Bottom of the lowest band, from local energies, in a face-centred cubic lattice with space group Fm3̄c

A particle in the infinite continuum has H = −∇² + V, where

V = 8 C₁ + C₂
C₁ = cos 2x cos 2y cos 2z
C₂ = cos 5x cos 3y cos z − cos 5x cos y cos 3z + cyclic

Lengths are in units of a/2π and energies of (2πħ/a)²/2m, for a cube of side a. Reciprocal vectors G = (h, j, l) have integer entries that are all even or all odd, and |G|² = h² + j² + l². Bound the least energy E₀, which is measured from V's mean. “+ cyclic” adds the two images, under x → y → z → x, of all the terms before it in its sum.

Bounds are rounded outwards (lower ones down, upper ones up). Percentages come from the printed numbers.

Term by term V ≥ −(8×1 + 1×6) = −14, and subdividing the cell proves V ≥ v = −8.01. To improve on E₀ ≥ −8.01, write H = (∇ + ∇S)†·(∇ + ∇S) + ε, with S real and periodic. Here ε = V + ∇²S − |∇S|² is the local energy of exp(−S). The first term is nonnegative and annihilates exp(−S), so min ε ≤ E₀ ≤ max ε (Barta).

Build S from C₁. Each symmetrized wave C below has −∇²C = tC, so its coefficient in ∇Cᵢ·∇Cⱼ is that in CᵢCⱼ times (tᵢ + tⱼ − t)/2.

wave | t | size at most
C₁ | 12 | 1
C₂ | 35 | 6
C₃ = cos 4x + cos 4y + cos 4z | 16 | 3
C₄ = cos(4x + 4y) + cos(4x − 4y) + cyclic | 32 | 6
C₅ = cos 4x cos 4y cos 4z | 48 | 1

C₁² = 1/8 + (1/8) C₃ + (1/16) C₄ + (1/8) C₅, so |∇C₁|² = 3/2 + (1/2) C₃ − (1/4) C₄ − (3/2) C₅

For S = s₁C₁, ε has mean −1.5 s₁², and its terms include C₁ times 8 − 12 s₁ and C₂ times 1.

The coefficient 2/3 would make ∇²S cancel those terms of V. Tuned for a term-by-term estimate, S = 0.66 C₁ gives
ε = −0.6534 + 0.08 C₁ + C₂ − 0.2178 C₃ + 0.1089 C₄ + 0.6534 C₅.
The waves add up to at most 8.0402 in size, so E₀ ≥ −8.694, which is no better than v.

Tuned for the true minimum, S = 0.61 C₁ gives
ε = −0.55815 + 0.68 C₁ + C₂ − 0.18605 C₃ + 0.093025 C₄ + 0.55815 C₅.
Subdivision proves −3.915 ≤ ε ≤ 2.23 everywhere.

Since min ε is concave in S, it can be maximized numerically, and then proved by subdivision. The listed waves join S in order of their terms' sizes in the last ε above. The shortfall is measured from the upper end of −0.7051 ≤ E₀ ≤ −0.7050, which Ritz's method and a Schur complement give in 570 fully symmetric functions (the ground state is positive, so it has that symmetry).

waves in S | rounded coefficient of C₁ | E₀ ≥ | relative shortfall | time
C₁ | 0.60 | −3.915 | 455% | 0.2 s
+ C₂, C₃ | 0.58 | −1.276 | 81% | 0.8 s
+ C₄, C₅ | 0.66 | −1.025 | 45% | 0.8 s
+ 5 more from the previous row's ε | 0.67 | −0.789 | 12% | 1.3 s

Add one wave to C₁ and optimize again. C₂ with a rounded coefficient of 0.026 gives E₀ ≥ −1.636 (removing 71% of the shortfall) and C₄ with 0.016 gives −2.991 (29%). C₃ and C₅ each remove little or nothing.

Second-order perturbation theory gives −8²×(1/8)/12 − 1²×(3/4)/35 ≈ −0.6881, which is provably too high, by about 2.4% of |E₀|.